Ising model on the compressed body-centred tetragonal lattice, with J₁, J₂, W and h

The infinite compressed body-centred tetragonal lattice consists of the integer points (x, y, z) with all three coordinates even or all odd, with metric R² = 2x² + 2y² + z². Each site has a spin σ = ±1, and H = Σ J σᵢσⱼ + Σ W σᵢσⱼσₖ − Σ h σᵢ, counting each pair once, with couplings labelled by symmetry class. W acts on every image of the triangle (0,0,0), (2,0,0), (1,1,1) (8 per site).

class | R² | example | pairs per site
1 | 4 | (0,0,0) to (0,0,2) | 1
2 | 5 | (0,0,0) to (1,1,1) | 4

Bound the ground-state energy per site, E₀, for (J₁, J₂, W, h) = (5, 2, 1, 6), (−4, 1, 1, 2) and (6, 4, −1, 1).

With spatial averages M = ⟨σ⟩, C = ⟨σᵢσⱼ⟩ and T = ⟨σᵢσⱼσₖ⟩, the energy per site is E = J₁C₁ + 4J₂C₂ + 8WT − hM. An inequality that holds in every state of a small cluster can be averaged over all the cluster's symmetry images. That makes it a linear constraint on these moments in any configuration, periodic or not. Below, a, b, c, … are the values on a cluster's sites, in order, and brackets give the classes of their pairs. Each step adds a constraint that the last optimum violates, and minimizes E again. The steps were picked from a wider search, with the final certificate known.

For (5, 2, 1, 6), E = −6M + 5C₁ + 8C₂ + 8T. Term by term, E ≥ −27 at the moments (M, C₁, C₂, T) = (1, −1, −1, −1).
On the pair a (0,0,0), b (0,0,2) [in class 1], L₁ = ⟨(1−a)(1−b)⟩ = 1 − 2M + C₁ ≥ 0. It was −2 at the last optimum; now linear programming gives E ≥ −21 at (0, −1, −1, −1).
On the triangle a (0,0,0), b (1,1,1), c (0,0,2) [ac in class 1; ab, bc in 2], ⟨(a+b+c)²⟩ = 3 + 2C₁ + 4C₂ ≥ 1, as the sum is odd, so L₂ = 1 + C₁ + 2C₂ ≥ 0. It was −2; now E ≥ −17 at (1, 1, −1, −1).
On (0,0,0), (1,1,1) [in class 2], L₃ = ⟨(1−a)(1−b)⟩ = 1 − 2M + C₂ ≥ 0. It was −2; now E ≥ −43/3 at (1/3, −1/3, −1/3, −1).
On the tetrahedron a (1,1,−1), b (0,0,0), c (2,0,0), d (1,1,1), add these lines, whose means follow the arrows:
  −(a + d) → −2M
  2ad → 2C₁
  ab + ac + bd + cd → 4C₂
  abc + bcd → 2T
Over 2⁴ states the least sum is −2, so L₄ = 1 − M + C₁ + 2C₂ + T ≥ 0. It was −4/3; now E ≥ −9 at (3/5, 1/5, 1/5, −1).
On the tetrahedron a (0,0,0), b (2,0,0), c (1,−1,1), d (1,1,1), add:
  ac + ad + bc + bd → 4C₂
  2(abc + abd + acd + bcd) → 8T
Over 2⁴ states the least sum is −4, so L₅ = 1 + C₂ + 2T ≥ 0. It was −4/5; now E ≥ −23/3 at (0, −1, 1/3, −2/3).
On the sites of L₄, add:
  −(a + d) → −2M
  2ad → 2C₁
  −(ab + ac + bd + cd) → −4C₂
  abc + bcd → 2T
Over 2⁴ states the least sum is −2, so L₆ = 1 − M + C₁ − 2C₂ + T ≥ 0. It was −4/3; now E ≥ −7 at (1/2, 0, 0, −1/2).
The certificate is E + 7 = (1/2)L₃ + 4L₄ + (3/2)L₅ + L₆, in which no term is negative. From above, a search of periodic cells suggests σ = −1 only where x + y + z ≡ 0 mod 4 (4-site cell). Per cell 2 of 4 and 8 of 16 pairs are antiparallel, which matches the optimum, so E₀ = −7.
Relative to the ordering energy (a uniformly random configuration’s energy minus this one’s), 7, the gap went 286%, 200%, 143%, 105%, 29%, 9.5%, 0, and dropping one constraint reopens it to 29% (L₄), 21% (L₅) or 9.5% (L₆). Dropping just L₃ costs nothing. For general couplings the multipliers are (h − J₁)/2 on L₃, (6J₁ + 8J₂ − 8W − h)/8 on L₄, (8W − J₁)/2 on L₅ and (2J₁ − 8J₂ + 8W + h)/8 on L₆. Varying h alone, the proof holds for 5 ≤ h ≤ 38.

For (−4, 1, 1, 2), E = −2M − 4C₁ + 4C₂ + 8T. With L₁ to L₆, E ≥ −28/3 at (2/3, 1, 1/3, −2/3).
On (0,0,0), (2,0,0), (1,1,1), add:
  −(a + b) → −2M
  −(ac + bc) → −2C₂
  2abc → 2T
Over 2³ states the least sum is −2, so L₇ = 1 − M − C₂ + T ≥ 0. It was −2/3; now E ≥ −9 at (1/2, 1, 0, −1/2).
The certificate is E + 9 = (3/4)L₃ + (15/4)L₅ + (1/2)L₇ + 4(1 − C₁). Take σ = −1 only at (0,0,0), with periods (0,0,2), (2,2,0), (2,−2,0) (4-site cell). Per cell 0 of 4 and 8 of 16 pairs are antiparallel, which matches the optimum, so E₀ = −9.
Relative to the ordering energy, 9, the gap went 3.7%, 0, and dropping one constraint reopens it to 11% (L₃), 56% (L₅) or 3.7% (L₇). The simpler choice of σ = −1 only where x ≡ 0 mod 2 (2-site cell) has moments (0, 1, −1, 0), so the certificate's nonzero term is L₇ = 2, and it lies (1/2)·2 = 1 above the lower bound.

For (6, 4, −1, 1), E = −M + 6C₁ + 16C₂ − 8T. With L₁ to L₇, E ≥ −18 at (0, 1, −1, 1).
On the sites of L₇, add:
  −(a + b) → −2M
  ac + bc → 2C₂
  −2abc → −2T
Over 2³ states the least sum is −2, so L₈ = 1 − M + C₂ − T ≥ 0. It was −1; now E ≥ −17 at (−1, 1, −1, 1).
On the sites of L₃, L₉ = ⟨(1+a)(1+b)⟩ = 1 + 2M + C₂ ≥ 0. It was −2; now E ≥ −15 at (−1/3, −1/3, −1/3, 1).
On the sites of L₅, add:
  ac + ad + bc + bd → 4C₂
  −2(abc + abd + acd + bcd) → −8T
Over 2⁴ states the least sum is −4, so L₁₀ = 1 + C₂ − 2T ≥ 0. It was −4/3; now E ≥ −31/3 at (1/3, −1/3, −1/3, 1/3).
The certificate is E + 31/3 = (1/6)L₁ + (35/6)L₂ + (1/3)L₃ + 4L₁₀. Take σ = −1 only where z ≡ 0 mod 3 (3-site cell). Per cell 2 of 3 and 8 of 12 pairs are antiparallel, which matches the optimum, so E₀ = −31/3.
Relative to the ordering energy, 31/3, the gap went 74%, 65%, 45%, 0, and dropping one constraint reopens it to 1.6% (L₁), 32% (L₂) or 45% (L₁₀). Dropping just L₃ costs nothing. As M = 1/3 − (1/6)L₁ + (1/6)L₂ − (1/3)L₃, any configuration within ε of E₀ has 1/3 − ε ≤ M ≤ 1/3 + (1/35)ε.

The searches whose results were kept took 1 s.